A Delsarte–Yudin test of an eigenspace embedding of the point graph of a generalized quadrangle of order (4, 2) with all antipodes as a ground state of 1/r⁴ on S²³

N = 90 classical particles lie on the unit sphere in ℝ²⁴, and r is the chord between two. The energy E sums 1/r⁴ over all 4005 pairs, and E₀ is its minimum. The candidate is the vertices of the point graph of a generalized quadrangle of order (4, 2), which is distance-regular with intersection array {12, 8; 1, 3}, projected on the eigenspace −3 of its adjacency matrix and normalized, together with their negatives.

Bounds are rounded outwards (lower ones down, upper ones up). Unlike other decimals, differences from a bound (also as percentages) use its printed value, and shares of the slack are rounded so that they add up.

A vertex has 12, 32 others at graph distances 1, 2. The eigenvalue equation for the inner products t_i at distance i reads 12t₁ = −3, 1 + 3t₁ + 8t₂ = −3t₁, so they are −1/4, 1/16. Their squares sum to 15/8 over all vertices, which confirms the dimension 45/(15/8) = 24. The negatives repeat each count with the opposite sign.

With t = x·y = 1 − r²/2, a pair has f(t) = 1/(2 − 2t)². The zonal polynomials of S²³ are P₁ = t, P₂ = (24t² − 1)/23, P₃ = (26t³ − 3t)/23, P₄ = (728t⁴ − 156t² + 3)/575, … Decimals are calculated from unrounded values, and then rounded.
t | partners n | f | P₂ | P₃ | P₄
−1 | 1 | 1/16 | 1 | −1 | 1
−1/4 | 12 | 4/25 | 1/46 | 11/736 | −5/736
−1/16 | 32 | 64/289 | −29/736 | 371/47104 | 787/188416
1/16 | 32 | 64/225 | −29/736 | −371/47104 | 787/188416
1/4 | 12 | 4/9 | 1/46 | −11/736 | −5/736
So E/N = ½ Σ n f = 4890829/416160. The candidate's structure factors S_k = 1 + Σ n P_k are S₁ = 0, S₂ = 0, S₃ = 0, S₄ = 6195/2944, so it's a 3-design. Any configuration's S_k are sums of squares, and for h = Σ c_k P_k,
2E/N = 90c₀ − h(1) + Σ n (f − h) + Σ_(k≥1) c_k S_k.
A bound needs h ≤ f and c₁, c₂, … ≥ 0.

In an ideal 3-design, the 89 partners would have Σt = −1, Σt² = 11/4, Σt³ = −1. Gauss quadrature puts them at the roots of 260t² + 92t − 7, that is at −0.4182, 0.0644, with weights 13.94, 75.06. Let h touch f nearby. The divided differences of f at −5/12, −5/12, 1/15, 1/15 are
order 0: 36/289, 36/289, 225/784, 225/784
order 1: 864/4913, 19035/56644, 3375/5488
order 2: 79785/240737, 228825/396508
order 3: 0.508305
Newton's products expand as
t + 5/12 = 5/12 + P₁
(t + 5/12)² = 31/144 + (5/6) P₁ + (23/24) P₂
(t + 5/12)²(t − 1/15) = 11/540 + (437/1872) P₁ + (529/720) P₂ + (23/26) P₃
So h = 0.279544 + 0.570702 P₁ + 0.691074 P₂ + 0.449655 P₃. The slack f − h = (2025/1685159)(t + 5/12)²(t − 1/15)²(542 − 423t)/(1 − t)² is nonnegative on [−1, 1). Hence E₀/N ≥ (90c₀ − h(1))/2 ≈ (90 × 0.279544 − 451107/226576)/2, and
11.583 ≤ E₀/N ≤ 11.753.

These bounds differ by 0.170, which is 15% of the 1.13 saved over random positions. Of the slack, 33.4% comes from t = −1, 5.0% from t = −1/4, 12.0% from t = −1/16, under 0.1% from t = 1/16 and 49.6% from t = 1/4. The candidate is not a ground state: numerical descent reaches a verified E/N ≤ 11.641, which is below the candidate's E/N by 0.111, or 65% of the gap. So 11.583 ≤ E₀/N ≤ 11.641.

Lower degrees give 10.87 (degree 1, contacts at −0.011) and 11.31 (degree 2, contacts at −1, 0.02).